Proving Temple's hypothesis for ¹Σ⁺, ³Σ⁺ and ³Π in FH⁸⁺ at R = 0.4 bohr

Two electrons move in the continuum around fixed nuclei: F and H are a distance R apart, where R = 0.4. In atomic units Ĥ = h₁ + h₂ + 1/r₁₂, with h = −∇²/2 − 9/r_F − 1/r_H. Energies omit the nuclear repulsion, 9/0.4 = 22.5. The point group is C∞v, of whose rotations about the z axis only multiples of 45° are used to sort the states. In each of the sectors ¹Σ⁺ (totally symmetric), ³Σ⁺ and ³Π (transforming like x), the levels are E₀ ≤ E₁ ≤ …, with each multiplet counted once. How much repulsion must a bound on E₁ keep for Temple's inequality to bound E₀?

Bounds are rounded outwards (lower ones and ρ down, upper ones up). Gaps and widths come from the printed numbers, and the gaps are rounded up.

For a normalized ψ of K symmetrized correlated Gaussians, λ = ⟨Ĥ⟩ is an upper bound and r = (Ĥ − λ)ψ is the residual. If λ < ρ ≤ E₁, then (Ĥ − E₀)(Ĥ − ρ) ≥ 0, which gives Temple's E₀ ≥ λ − ‖r‖²/(ρ − λ). Even with half its kinetic energy, h is certified to stay above −85. So with T the electrons' kinetic energy and any s > 0, Ĥ + c ≥ (T + s)/2 for c = 170 + s/2. Dividing the product by Ĥ + c discounts the residual's short wavelengths, and gives the weighted bound E₀ ≥ λ − μ(ρ + c)/(ρ − λ) for a certified μ ≥ 2⟨r|(T + s)⁻¹|r⟩. Both norms are rounded up far enough to cover the rounding of λ.

The states of h below −4.5 are counted by the eigenvalues above 1 of its Birman–Schwinger kernel. Expanding that in 1300 Sturmians, with a bound on the rest, shows that eigenvalue number 15 is at most 0.844, so there are only 14: 6×σ + 3×π + δ. Gaussian orbitals |i⟩ approximate those, and 5×σ + 3×π + δ more, marked °, allow for correlation. Bounds on their residuals prove h ≥ Σ eᵢ|i⟩⟨i| − 4.5(1 − P), where P projects on all 27. These are the main ones used below, with their radius about the centre of charge, their mean inverse distance from each kind of centre (which shows where they sit) and their e:

orbital | √⟨r²⟩ | ⟨1/r_F⟩ | ⟨1/r_H⟩ | e
1σ | 0.196 | 9.00 | 2.52 | −43.009
2σ | 0.558 | 2.48 | 3.17 | −13.041
1π | 0.578 | 2.35 | 1.78 | −11.859
3σ | 0.687 | 2.32 | 1.31 | −11.415
4σ | 1.1 | 1.15 | 1.26 | −5.679
5σ | 1.3 | 1.10 | 1.25 | −5.678
2π | 1.1 | 1.12 | 1.15 | −5.585
3π | 1.4 | 1.07 | 0.90 | −5.367
6σ | 1.5 | 1.05 | 0.73 | −5.216
7σ° | 1.1 | 1.83 | 2.37 | −1.557
4π° | 1.1 | 1.84 | 1.37 | −1.533
8σ° | 1.1 | 2.22 | 1.46 | −1.023
5π° | 0.62 | 2.77 | 2.31 | 0.846
10σ° | 0.34 | 6.43 | 3.06 | 23.068
6π° | 0.34 | 6.65 | 2.31 | 24.076
11σ° | 0.30 | 15.51 | 2.42 | 36.212

Without repulsion a configuration has its bare energy, the sum of its e. A state with an electron outside P is only known to lie above −43.009 − 4.5 = −47.509, a ceiling on every bound from these orbitals. Bazley's projection restores part of the repulsion: by Cauchy–Schwarz, 1/r₁₂ is at least the operator that is (Q r₁₂ Q)⁻¹ on a set Q of configurations and 0 elsewhere, so that replacement lowers every level. A bound is set either by an eigenvalue of the matrix inside Q or by something left outside. Q starts from the lowest two configurations. Each later step adds the lowest one outside if that holds the bound down, and otherwise the one that gains most at that step. The first few give a certificate: with their bare energies D on a diagonal and a rounded matrix M ≥ Q r₁₂ Q, completing squares in D + M⁻¹ − x leaves as many negative ones as there are eigenvalues below x. That is done with the exact M⁻¹ and shown rounded, without terms under 0.0005, and rounding M and x can leave it a little below the table's row for the same configurations. The conclusions use each table's last row, and not these short certificates. Each table also shows how far below λ the two bounds on E₀ fall with that ρ, rounded up.

¹Σ⁺ has 11·12/2 (σ⊗σ) + 6·7/2 (π⊗π) + 2·3/2 (δ⊗δ) = 90 configurations. With K = 128 (9.9 s), λ = −80.5422623, ‖r‖² = 31.8, s = 50, c = 195 and μ = 4.58×10⁻⁶.

added to Q | its bare energy | ρ set by | ρ | ρ − λ | Temple gap | weighted gap
nothing |  | 1σ 2σ | −56.05 | 24.4922623 | 1.30 | 0.0000260
(1σ)² | −43.009 − 43.009 = −86.018 | 1σ 2σ | −56.05 | 24.4922623 | 1.30 | 0.0000260
1σ 2σ | −43.009 − 13.041 = −56.050 | 1σ 3σ | −54.43 | 26.1122623 | 1.22 | 0.0000247
1σ 3σ | −43.009 − 11.415 = −54.424 | Q's matrix | −54.18 | 26.3622623 | 1.21 | 0.0000245
1σ 5σ | −43.009 − 5.678 = −48.687 | Q's matrix | −54.12 | 26.4222623 | 1.21 | 0.0000245
1σ 7σ° | −43.009 − 1.557 = −44.566 | Q's matrix | −54.01 | 26.5322623 | 1.20 | 0.0000244
1σ 10σ° | −43.009 + 23.068 = −19.941 | Q's matrix | −53.94 | 26.6022623 | 1.20 | 0.0000243
all 90 |  | Q's matrix | −53.76 | 26.7822623 | 1.19 | 0.0000242

Dropping the repulsion already gives ρ > λ. For the first three, with x = −54.185:

rows of M | rows of M⁻¹, to four decimals | diagonal of D + M⁻¹ − x
0.244  −0.040  −0.061 | 4.2401  0.2784  0.3845 | −27.5929
−0.040  0.543  0.048 | 0.2784  1.8722  −0.1142 | 0.0072
−0.061  0.048  0.638 | 0.3845  −0.1142  1.6128 | 1.3738

The quadratic form is about −27.593(v₁ − 0.010v₂ − 0.014v₃)² + 1.379(v₃ − 0.080v₂)² + 0.0012v₂². Outside Q nothing is below 1σ 4σ at −48.688, so E₁ ≥ −54.185, against the table's −54.18.

³Σ⁺ has 11·10/2 (σ⊗σ) + 6·5/2 (π⊗π) + 2·1/2 (δ⊗δ) = 71 configurations. With K = 256 (35 s), λ = −54.02757, ‖r‖² = 26.9, s = 50, c = 195 and μ = 3.65×10⁻⁵.

added to Q | its bare energy | ρ set by | ρ | ρ − λ | Temple gap | weighted gap
nothing |  | 1σ 3σ | −54.424 | −0.39643 | no bound | no bound
1σ 2σ | −43.009 − 13.041 = −56.050 | Q's matrix | −54.304 | −0.27643 | no bound | no bound
1σ 3σ | −43.009 − 11.415 = −54.424 | Q's matrix | −52.878 | 1.14957 | 23.5 | 0.00452
1σ 6σ | −43.009 − 5.216 = −48.225 | Q's matrix | −52.825 | 1.20257 | 22.4 | 0.00432
1σ 8σ° | −43.009 − 1.023 = −44.032 | Q's matrix | −52.749 | 1.27857 | 21.1 | 0.00407
1σ 11σ° | −43.009 + 36.212 = −6.797 | Q's matrix | −52.732 | 1.29557 | 20.8 | 0.00401
1π 6π° | −11.859 + 24.076 = 12.217 | Q's matrix | −52.722 | 1.30557 | 20.7 | 0.00398
all 71 |  | Q's matrix | −52.650 | 1.37757 | 19.6 | 0.00378

In this order it takes two configurations to lift ρ above λ. For the first three, with x = −52.827:

rows of M | rows of M⁻¹, to four decimals | diagonal of D + M⁻¹ − x
0.573  −0.039  −0.005 | 1.7529  0.1106  0.0208 | −1.4701
−0.039  0.653  −0.185 | 0.1106  1.5976  0.2105 | 0.0006
−0.005  −0.185  1.407 | 0.0208  0.2105  0.7385 | 5.3405

The quadratic form is about 5.340(v₃ + 0.004v₁ + 0.039v₂)² − 1.470(v₁ − 0.075v₂)² + 0.0005v₂². Outside Q nothing is below 1σ 4σ at −48.688, so E₁ ≥ −52.827, against the table's −52.825.

³Π has 11·6 (σ⊗π) + 6·2 (π⊗δ) = 78 configurations. With K = 128 (14 s), λ = −52.82531, ‖r‖² = 32.3, s = 50, c = 195 and μ = 7.49×10⁻⁵. This ψ also reaches ³Φ, which Bazley's bound puts above −47.509.

added to Q | its bare energy | ρ set by | ρ | ρ − λ | Temple gap | weighted gap
nothing |  | 1σ 2π | −48.60 | 4.22531 | 7.65 | 0.00260
1σ 1π | −43.009 − 11.859 = −54.868 | 1σ 2π | −48.60 | 4.22531 | 7.65 | 0.00260
1σ 2π | −43.009 − 5.585 = −48.594 | 1σ 3π | −48.38 | 4.44531 | 7.27 | 0.00248
1σ 3π | −43.009 − 5.367 = −48.376 | Q's matrix | −47.67 | 5.15531 | 6.27 | 0.00215
1σ 5π° | −43.009 + 0.846 = −42.163 | Q's matrix | −47.63 | 5.19531 | 6.22 | 0.00213
1σ 4π° | −43.009 − 1.533 = −44.542 | Q's matrix | −47.59 | 5.23531 | 6.17 | 0.00211
1σ 6π° | −43.009 + 24.076 = −18.933 | Q's matrix | −47.58 | 5.24531 | 6.16 | 0.00211
all 78 |  | Q's matrix | −47.57 | 5.25531 | 6.15 | 0.00211

Dropping the repulsion already gives ρ > λ. For the first three, with x = −47.668:

rows of M | rows of M⁻¹, to four decimals | diagonal of D + M⁻¹ − x
0.574  −0.051  −0.164 | 1.8135  0.0742  0.2265 | −5.3865
−0.051  1.078  0.055 | 0.0742  0.9327  −0.0302 | 0.0067
−0.164  0.055  1.295 | 0.2265  −0.0302  0.8022 | 0.0942

The quadratic form is about −5.387(v₁ − 0.014v₂ − 0.042v₃)² + 0.104(v₃ − 0.261v₂)² + 0.0006v₂². Outside Q nothing is below the ceiling at −47.509, so E₁ ≥ −47.668.

Below, E₀ is enclosed by λ and the smallest gap. Separate Ritz calculations bound E₁ from above. The width of E₀'s enclosure is given relative to the ionization energy (the ion's ground energy, from a separate trial function, less this level's upper bound: −43.006 + 80.542 = 37.536 for ¹Σ⁺, −43.006 + 54.027 = 11.021 for ³Σ⁺, −43.006 + 52.825 = 9.819 for ³Π).

sector | leading configurations of E₀ → E₁ (uncertified) | E₀ | width | E₁ | E₁ − E₀
¹Σ⁺ | (1σ)² (over 99%) → 1σ 2σ (98%) | [−80.5422865, −80.5422623] | 0.000064% | [−53.76, −53.670] | [26.782, 26.873]
³Σ⁺ | 1σ 2σ (98%) → 1σ 3σ (98%) | [−54.03135, −54.02757] | 0.034% | [−52.65, −52.630] | [1.377, 1.402]
³Π | 1σ 1π (99%) → 1σ 2π (98%) | [−52.82742, −52.82531] | 0.021% | [−47.57, −47.496] | [5.255, 5.332]

The second Ritz value of ψ's Gaussians, −53.096 in ¹Σ⁺ and −47.359 in ³Π, is above E₁ and would be a false ρ. The lowest triplet is ³Σ⁺, as the same methods give ³Π ≥ −52.82742 and at least −47.509 in every other sector.